# A lower bound from local energies: two C–H σ bonds and one Ge–C π bond of germene with its C–H4 bond stretched to 1.90 Å

Germene (CH₄Ge, SMILES C=[GeH2]), with its C–H4 bond stretched from 1.08 to 1.90 Å. Bond lengths in Å: C–Ge 1.80; C–H3 1.08. We keep 6 electrons in 6 atom-centred combinations of RHF/def2-SVP orbitals, and freeze the other 36. They are 1 = sp(C→H3), 2 = s(H3), 3 = sp(C→H4), 4 = s(H4), 5 = p(C), 6 = p(Ge). Only the Coulomb integrals (pp|qq) and the larger exchange integrals (pq|pq) are kept, and the mean field of the others is included in h. Off-diagonal elements of h that are smaller than 30 millihartree are dropped.

H = Σ h_pq E_pq + ½ Σ (pq|rs) (E_pq E_rs − δ_qr E_ps), where E_pq = a†_p↑ a_q↑ + a†_p↓ a_q↓. It is defined by these rounded integrals, in units of 10 millihartree, with h_pq = h_qp and (pq|rs) = (qp|rs) = (rs|pq). Any others are zero.
h11 = −269, h22 = −202, h33 = −250, h44 = −168, h55 = −241, h66 = −136, h12 = −41, h13 = −5, h24 = −3, h34 = −13, h56 = −9
(11|11) = 82, (11|22) = 51, (11|33) = 59, (11|44) = 26, (11|55) = 59, (11|66) = 24, (22|22) = 80, (22|33) = 36, (22|44) = 20, (22|55) = 37, (22|66) = 19, (33|33) = 64, (33|44) = 32, (33|55) = 53, (33|66) = 24, (44|44) = 65, (44|55) = 26, (44|66) = 16, (55|55) = 59, (55|66) = 25, (66|66) = 37
(13|13) = 6, (15|15) = 6, (35|35) = 4

Proved bounds are rounded outwards, and the gaps between them come from the printed numbers. Means, estimates and other approximate numbers below are rounded one at a time, so a list of them can miss its exact total in the last digit, and one that shows as zero may just be small. The bounds and gains that are used to compare choices come from unrounded coefficients, so a proof with rounded ones can differ from them. Choices that are combined are tuned again together, so their gains do not simply add.

The aim is to bound the lowest energy E with three up and three down electrons from below, using only a guess at the sizes of the ground state's amplitudes.

## A trial state

For an upper bound use a Gutzwiller state ψ. Start from the determinant with these molecular orbitals, given as unnormalized combinations of orbitals 1 to 6:
two electrons in each of (19, 20, 1, 0, 0, 0), (0, 0, 11, 20, 0, 0) and (0, 0, 0, 1, 20, 17)
Expand it in occupations of the original orbitals, and multiply each term by g_p for every doubly occupied p, with g = (1, 0.7, 1, 0.3, 0.55, 0.55).
Let z1 be the number of electrons in orbital 1 minus one, m1 its up electrons minus its down electrons, and so on. Summing exactly over the determinants of ψ gives, after rounding,
⟨z⟩ ≈ (0.10, −0.10, 0.00, 0.00, 0.08, −0.08)
⟨z²⟩ ≈ (0.42, 0.42, 0.23, 0.23, 0.24, 0.24)
The off-diagonal elements of h contribute −117.486 to its energy and the rest of H −743.438, both rounded up, so E ≤ −860.92.

## One square for each pair of determinants

Choose any positive number u_I for each determinant I. If H connects I and J by the element t, take the vector v = u_J |I⟩ ± u_I |J⟩, with the sign of t. The nonnegative operator |t| v v†/(u_I u_J) has that same element, and has |t| u_J/u_I and |t| u_I/u_J on its diagonal. Subtracting one of these for every such pair leaves a diagonal operator, with the values
e_I = H_II − Σ_J |H_IJ| u_J/u_I, summed over J ≠ I.
So E is at least the lowest of these local energies, which is Barta's inequality. The off-diagonal elements of H are the h_pq, for an electron that moves between p and q, and the exchange integrals (pq|pq), for two opposite spins that change places or a pair that moves. Measure the local energies from −775, the lowest H_II, and write a determinant by what each orbital holds.

Taking every u = 1 gives Gershgorin's bound.

The lowest local energies are those of these determinants, and of any with the same sum:
|↑↓↑↓↑↓⟩: 0 − 2·41 − 2·13 − 2·9 = −126
|↑↓↓↑↑↓⟩: 10 − 2·41 − 2·13 − 2·9 − 2·5 − 2·3 − 6 − 4 = −142
|↑↓↓↑↓↑⟩: 12 − 2·41 − 2·13 − 2·9 − 2·6 − 2·5 − 2·3 = −142
So E ≥ −775 − 142 = −917. The mean local energy, weighted by u², is about −35.31.
That mean is the energy of u itself when the signs are ignored, so no choice of u can give a bound above it.

## Improving the guess

Raising u for a determinant raises its own local energy and lowers its neighbours'. So u should grow where the local energy is lowest. Take u to be a product of factors g^f, like a Jastrow factor, where each f is a simple function of the occupations. These are the families to try:
- each orbital's charge: z1, z2, z3, z4, z5, z6
- Gutzwiller factors: z1², z2², z3², z4², z5², z6²
- spins across the strong hops: m1 m2, m3 m4
- charges across the strong hops: z1 z2, z3 z4
- both ends of a strong hop charged: z1² z2², z3² z4²
- other pairs of charges: z1 z3, z1 z4, z1 z5, z2 z3, z2 z5, z3 z5
- other coupled spins: m1 m3, m1 m5, m2 m4, m3 m5, m5 m6
A family is promising if it accounts for much of the variation in the local energy. So each round shows the share of its variance, weighted by u², that a least-squares fit gains from the family. But the bound depends only on the lowest local energies, so a family helps only if it tells those determinants from their neighbours. The last column is the lowest local energy with that family added, when all the g are tuned to make it highest (computed, not proved). We take the best by that column, for up to four rounds. After each choice we tune the g with a preference for values near 1, round them, and then adjust them in steps of 0.01 to raise the bound. That preference, as well as the rounding, can leave the bound below the value in the table.

## Round 1

| family | share of the variance | lowest local energy |
| --- | --- | --- |
| each orbital's charge | 8% | −142.0 |
| Gutzwiller factors | 26% | −120.5 |
| spins across the strong hops | 30% | −119.8 |
| charges across the strong hops | 26% | −128.0 |
| both ends of a strong hop charged | 6% | −126.8 |
| other pairs of charges | 25% | −135.2 |
| other coupled spins | 6% | −124.1 |

Take spins across the strong hops. Tuning, rounding and adjusting the g gives
u = 0.91^(m1 m2) · 0.77^(m3 m4)

The lowest local energies are those of these determinants, and of any with the same sum, where the ratios are shown rounded:
|↑↓↓↑↑↓⟩: 10 − 82·0.910 − 26·0.770 − 18·1.000 − 16·0.701 − 6·0.491 − 4·0.593 ≈ −119.17
|↑↓↓↑↓↑⟩: 12 − 82·0.910 − 26·0.770 − 18·1.000 − 16·0.701 − 6·0.828 − 6·0.491 ≈ −119.77
|2002↑↓⟩: 44 − 82·1.0989 − 40·1.0000 − 26·1.2987 ≈ −119.88
So E ≥ −775 − 119.88 = −894.88. The mean local energy, weighted by u², is about −40.44.

## Round 2

| family | share of the variance | lowest local energy |
| --- | --- | --- |
| each orbital's charge | 8% | −113.8 |
| Gutzwiller factors | 15% | −110.3 |
| charges across the strong hops | 37% | −111.0 |
| both ends of a strong hop charged | 2% | −112.3 |
| other pairs of charges | 21% | −107.6 |
| other coupled spins | 4% | −113.0 |

Take other pairs of charges. Tuning, rounding and adjusting the g gives
u = 0.9^(m1 m2) · 0.59^(m3 m4) · 1.93^(z1 z3) · 1.2^(z1 z4) · 0.95^(z1 z5) · 1.81^(z2 z3) · 0.98^(z2 z5) · 0.99^(z3 z5)

The lowest local energies are those of these determinants, and of any with the same sum, where the ratios are shown rounded:
|↑↓↓↑↓↑⟩: 12 − 82·0.900 − 18·1.000 − 26·0.590 − 6·0.810 − 6·0.531 − 10·0.275 − 6·0.282 ≈ −107.63
|20↑↓↑↓⟩: 20 − 82·1.1111 − 9·1.0316 − 9·0.9694 − 13·0.6640 − 13·0.5243 − 5·0.3260 − 3·0.4917 ≈ −107.67
|200↑2↓⟩: 34 − 82·1.22219 − 13·0.87970 − 5·1.88338 − 9·1.02126 − 4·1.20994 − 5·0.65561 − 6·0.33149 − 3·0.45120 ≈ −107.72
So E ≥ −775 − 107.73 = −882.73. The mean local energy, weighted by u², is about −38.34.

## Round 3

| family | share of the variance | lowest local energy |
| --- | --- | --- |
| each orbital's charge | 5% | −101.4 |
| Gutzwiller factors | 13% | −100.5 |
| charges across the strong hops | 18% | −106.6 |
| both ends of a strong hop charged | 0% | −106.6 |
| other coupled spins | 5% | −102.4 |

Take Gutzwiller factors. Tuning, rounding and adjusting the g gives
u = 0.65^(m1 m2) · 0.58^(m3 m4) · 1.51^(z1 z3) · 1.25^(z1 z4) · 1.04^(z1 z5) · 1.39^(z2 z3) · 1.12^(z2 z5) · 0.81^(z3 z5) · 1.39^(z1²) · 1.32^(z3²) · 0.8^(z4²) · 0.86^(z5²) · 0.7^(z6²)

The lowest local energies are those of these determinants, and of any with the same sum, where the ratios are shown rounded:
|↑↓↑↓↑↓⟩: 0 − 82·0.9035 − 26·0.6125 − 18·0.6020 ≈ −100.85
|20↑↓↑↓⟩: 20 − 82·1.1068 − 13·0.7048 − 13·0.5323 − 9·0.6483 − 9·0.5590 − 5·0.3963 − 3·0.3712 ≈ −100.80
|↑↓↓↑20⟩: 27 − 41·0.9730 − 41·0.8390 − 18·1.6611 − 13·0.7561 − 13·0.4961 − 5·0.5882 − 5·0.3568 − 3·0.3378 − 6·0.1421 − 3·0.2693 ≈ −100.87
So E ≥ −775 − 100.87 = −875.87. The mean local energy, weighted by u², is about −55.19.

## Round 4

| family | share of the variance | lowest local energy |
| --- | --- | --- |
| each orbital's charge | 8% | −95.1 |
| charges across the strong hops | 25% | −99.1 |
| both ends of a strong hop charged | 2% | −99.9 |
| other coupled spins | 1% | −98.4 |

Take each orbital's charge. Tuning, rounding and adjusting the g gives
u = 0.66^(m1 m2) · 0.59^(m3 m4) · 1.45^(z1 z3) · 1.15^(z1 z4) · 1.11^(z1 z5) · 1.46^(z2 z3) · 1.25^(z2 z5) · 0.82^(z3 z5) · 1.32^(z1²) · 0.95^(z2²) · 1.29^(z3²) · 0.81^(z4²) · 0.9^(z5²) · 0.67^(z6²) · 1.03^(z1) · 0.88^(z2) · 1.04^(z3) · 1.02^(z4) · 1.1^(z5) · 0.96^(z6)

The lowest local energies are those of these determinants, and of any with the same sum, where the ratios are shown rounded:
|↑↓↑↓↑↓⟩: 0 − 41·0.96872 − 41·0.70711 − 13·0.62858 − 13·0.60464 − 9·0.69094 − 9·0.52625 ≈ −95.70
|0↑2↓20⟩: 32 − 18·1.9592 − 41·0.7429 − 6·2.7416 − 5·2.9317 − 13·0.9469 − 6·1.7973 − 3·1.3933 − 5·0.4445 − 3·0.4250 ≈ −95.60
|022↑0↓⟩: 61 − 82·1.5817 − 9·0.7877 − 13·0.4361 − 4·1.3993 − 5·0.7233 − 3·0.7358 − 6·0.2511 − 5·0.2518 ≈ −95.64
So E ≥ −775 − 95.7 = −870.7. The mean local energy, weighted by u², is about −57.92.

## Where the slack is

The bound is about 9.78 below the upper bound. In ψ the squares account for 5.94 of that, and local energies above the lowest for 3.83. Rounding accounts for the remaining 0.01. A perfect u would give about −862.97 (computed, not proved), which is the lowest energy if every off-diagonal element of H is made negative. The rest of the way to E is the price of ignoring the signs, which can't all be favourable around every loop of moves.

## Result

So −870.70 ≤ E ≤ −860.92 is proved for this Hamiltonian. The window is 9.78 wide (about 98 millihartree). Diagonalizing in floating point gives E ≈ −862.03, which isn't part of the proof.